Glauber dynamics of the Ising ferromagnet in a field on the kagome lattice

Every site of the kagome lattice (each site has 4 neighbours) has a spin + or −. A configuration's weight has a factor 2 per bond with equal spins and 2 per +. At rate 1 each site is redrawn given the rest. Bound the generator's least nonzero decay rate Δ, for all large periodic systems whose sides are multiples of 6 cells.

All bounds and ranges are rounded outwards (lower limits down, upper ones up). The percentage width comes from the printed bounds.

Dobrushin's bound. A one-site difference between two coupled copies heals at rate 1. It spreads to a neighbour no faster than its influence, the total variation by which it changes that neighbour's law. So Δ ≥ 1 − Σ influence. Throughout, outside neighbours are treated as independent, even if shared or adjacent, which only adds cases. A site's law, as one neighbour (the partner) changes, with one row for each value of its odds:
other neighbours | odds +:− without the partner | P(+) if the partner is +, − | influence
+++ | 16:1 | 32/33, 8/9 | 8/99
++− | 4:1 | 8/9, 2/3 | 2/9
+−− | 1:1 | 2/3, 1/3 | 1/3
−−− | 1:4 | 1/3, 1/9 | 2/9
Here 1 − (4·1/3) is −1/3, so it fails.

Pairs. Minus the generator is a sum H of projectors hₓ = 1 − (conditional average over site x), which commute unless adjacent, so H² ≥ H + Σ{h,h′} over bonds. Also {h,h′} ≥ −c(h + h′), with c the two sites' maximal correlation given the rest. The largest distinct values:
their odds without each other | joint weights | c²
1:1, 1:1 | [[2,1], [1,2]] | 3²/(3·3·3·3) = 1/9
So the largest c equals the largest influence, and this gains nothing on Dobrushin.

Clusters. A semidefinite program shares the products in H² among the bonds and the connected sets of k sites, so that each set's Σb{h,h′} + Σah is ≥ 0 for every boundary. Then Δ ≥ 1 − Σa, summed over the sets that contain a site.
k | shapes | boundary cases | Δ ≥ (each a constant) | Δ ≥ (each a depends on the neighbours) | unknowns in the latter | seconds
2 | 1 | 10 | fails (≈ −0.33) | fails (≈ −0.093) | 8 | 0.02
3 | 2 | 50 | fails (≈ −0.12) | 0.00281 | 37 | 0.08
4 | 2 | 136 | fails (≈ −0.11) | 0.0474 | 68 | 0.8
5 | 4 | 517 | fails (≈ −0.035) | 0.132 | 154 | 25
Without the positive products of non-neighbours, k = 5 gives 0.0189.

Upper bound. Δ ≤ ⟨H²⟩/⟨H⟩ for any test function. Take Σεₓuₓ, with u = 1, −1 on +, − and ε of one sign. With dₓ = hₓuₓ, the ratio is 1 + 2Σ_bonds Re(ε*ε′)⟨dd′⟩/Σ_sites |ε|²⟨d²⟩. Each average lies between its extremes over all boundary conditions of a surrounding patch:
patch | ⟨d²⟩ | ⟨dd′⟩ | Δ ≤
7 sites (0.01 s) | 0.165 to 0.631 | −0.153 to −0.018 | 0.886
10 sites (0.01 s) | 0.169 to 0.592 | −0.146 to −0.019 | 0.872
14 sites (0.01 s) | 0.175 to 0.473 | −0.114 to −0.02 | 0.831
20 sites (0.3 s) | 0.177 to 0.333 | −0.0662 to −0.0207 | 0.752
Per cell, the last is 1 + (−12·0.0207)/(3·0.333). So 0.132 ≤ Δ ≤ 0.752, a width of 82% of the upper bound.